A wire network of seven cells at flux 3/8 per square

1 1 2 · · ·
1 1 2 3 4 5
1 1 6 7 7 ·

Equal digits mark the unit squares of one cell, and thin wires follow the cells' outlines. With f = 3/8 flux quanta per square, bound the lowest eigenvalue λ of (−i d/ds − a)², where a is the vector potential along a wire and junctions are Kirchhoff. In a superconductor, λ sets the Little–Parks shift of Tc.

Bounds are rounded outwards (lower ones down, upper ones up). Percentages come from the printed bounds.

From the picture's lower left corner, the junctions are at A(2, 3), B(3, 2), C(4, 2), D(5, 2), E(2, 1), F(3, 1), G(4, 1), H(5, 1), I(2, 0), J(3, 0). A ring of length P whose flux is δ from an integer costs at least (2πδ/P)². Share out each wire's kinetic energy among rings:

cells enclosed | wires | P | flux | level | share | share×level ≥
2 | AB AE BF EF | 6 | 3/4 | π²/144 | 1/6 | 0.0114
3 | BC BF CG FG | 4 | 3/8 | 9π²/256 | 1/6 | 0.0578
4 | CD CG DH GH | 4 | 3/8 | 9π²/256 | 1/6 | 0.0578
5 | DH DH′ | 4 | 3/8 | 9π²/256 | 1/6 | 0.0578
6 | EF EI FJ IJ | 4 | 3/8 | 9π²/256 | 1/6 | 0.0578
1, 6 | AE AI EF FJ IJ | 12 | 21/8 | π²/256 | 1/3 | 0.0128
1, 2, 6 | AB AI BF FJ IJ | 12 | 27/8 | π²/256 | 1/6 | 0.0064
2, 3, 4 | AB AE BC CD DH EF FG GH | 10 | 3/2 | π²/100 | 1/6 | 0.0164
3, 4, 7 | BC BF CD DH FJ HJ | 8 | 3/2 | π²/64 | 1/6 | 0.0257
1, 2, 3, 4, 7 | AB AI BC CD DH EF EI FJ HJ | 18 | 9/2 | π²/324 | 1/6 | 0.0050
1, 2, 3, 6, 7 | AB AI BC CG GH HJ IJ | 16 | 9/2 | π²/256 | 1/3 | 0.0128

No wire's shares may exceed 1 in all, and each wire collects share×level from every ring through it. The phase θ is for later.

wire | cells beside it | ℓ | θ = 2πf∫x dy | share used | cost per probability
AB | 2 | 2 | −9π/4 | 1 | 0.0114 + 0.0064 + 0.0164 + 0.0050 + 0.0128 = 0.0520
AE | 1, 2 | 2 | −3π | 2/3 | 0.0114 + 0.0128 + 0.0164 = 0.0406
AI | 1 | 7 | 0 | 1 | 0.0128 + 0.0064 + 0.0050 + 0.0128 = 0.0370
BC | 3 | 1 | 0 | 1 | 0.0578 + 0.0164 + 0.0257 + 0.0050 + 0.0128 = 0.1177
BF | 2, 3 | 1 | −9π/4 | 2/3 | 0.0114 + 0.0578 + 0.0064 + 0.0257 = 0.1013
CD | 4 | 1 | 0 | 2/3 | 0.0578 + 0.0164 + 0.0257 + 0.0050 = 0.1049
CG | 3, 4 | 1 | −3π | 2/3 | 0.0578 + 0.0578 + 0.0128 = 0.1284
DH | 4, 5 | 1 | −15π/4 | 5/6 | 0.0578 + 0.0578 + 0.0164 + 0.0257 + 0.0050 = 0.1627
DH′ | 5 | 3 | −9π/2 | 1/6 | 0.0578
EF | 2, 6 | 1 | 0 | 1 | 0.0114 + 0.0578 + 0.0128 + 0.0164 + 0.0050 = 0.1034
EI | 1, 6 | 1 | −3π/2 | 1/3 | 0.0578 + 0.0050 = 0.0628
FG | 3, 7 | 1 | 0 | 1/3 | 0.0578 + 0.0164 = 0.0742
FJ | 6, 7 | 1 | −9π/4 | 1 | 0.0578 + 0.0128 + 0.0064 + 0.0257 + 0.0050 = 0.1077
GH | 4, 7 | 1 | 0 | 2/3 | 0.0578 + 0.0164 + 0.0128 = 0.0870
HJ | 7 | 3 | −15π/4 | 2/3 | 0.0257 + 0.0050 + 0.0128 = 0.0435
IJ | 6 | 1 | 0 | 1 | 0.0578 + 0.0128 + 0.0064 + 0.0128 = 0.0898

The cheapest wire bounds the whole, so λ ≥ 0.0370, set by AI. From above, London's trial state has constant modulus. If its phase winds (2, 1, 0, 1, 0, 0, 1) times around the cells, its loop currents 2πj obey Kirchhoff's equations, with lengths as resistances and winding − flux as the source:

10j₁ − 2j₂ − j₆ = 2 − 9/4
−2j₁ + 6j₂ − j₃ − j₆ = 1 − 3/4
−j₂ + 4j₃ − j₄ − j₇ = −3/8
−j₃ + 4j₄ − j₅ − j₇ = 1 − 3/8
−j₄ + 4j₅ = −3/8
−j₁ − j₂ + 4j₆ − j₇ = −3/8
−j₃ − j₄ − j₆ + 6j₇ = 1 − 3/4

Thus j ≈ (−0.03221, 0.00847, −0.04575, 0.14085, −0.05854, −0.08901, 0.04268), and Σj×(right side) ≈ 0.1814. Times 4π², over the total length 28, this gives λ ≤ 0.2558. The windings (2, 1, 0, 0, 1, 0, 1) give the next-lowest value, 0.2949.

Solving on each wire gives an exact count. The levels below k² number Σ⌊kℓ/π⌋ plus the negative pivots of the Hermitian matrix with diagonal Σ cot kℓ and off-diagonals −Σexp(iθ)/sin kℓ.

Here every kℓ is below π, so only the pivots count.

k | pivots, A to J | count
0.3139 | 2.03, 6.11, 7.53, 5.49, 5.68, 8.10, 6.47, 5.37, 1.12, 0.020 | 0
0.314 | 2.03, 6.11, 7.52, 5.49, 5.68, 8.10, 6.47, 5.37, 1.11, −0.018 | 1

The count gives 0.098533 ≤ λ ≤ 0.098596. The rings reach 38% of that upper bound, and London's exceeds it by 159%.

The three methods at this and other fields:

flux f | rings' bound, best shares | λ | London's bound | windings
1/12 | 0.0354 | 0.0654 to 0.0655 | 0.0685 | (1, 0, 0, 0, 0, 0, 0)
1/6 | 0.0550 | 0.0826 to 0.0827 | 0.165 | (1, 0, 0, 0, 0, 0, 1)
1/4 | 0.0786 | 0.115 to 0.116 | 0.201 | (1, 1, 0, 0, 0, 0, 1)
1/3 | 0.0304 | 0.0813 to 0.0814 | 0.223 | (2, 1, 0, 0, 0, 0, 1)
3/8 | 0.0377 | 0.098533 to 0.098596 | 0.256 | (2, 1, 0, 1, 0, 0, 1)
5/12 | 0.0528 | 0.115 to 0.116 | 0.269 | (3, 1, 0, 1, 0, 0, 1)
1/2 | 0.0637 | 0.0876 to 0.0877 | 0.296 | (3, 1, 0, 1, 0, 1, 1)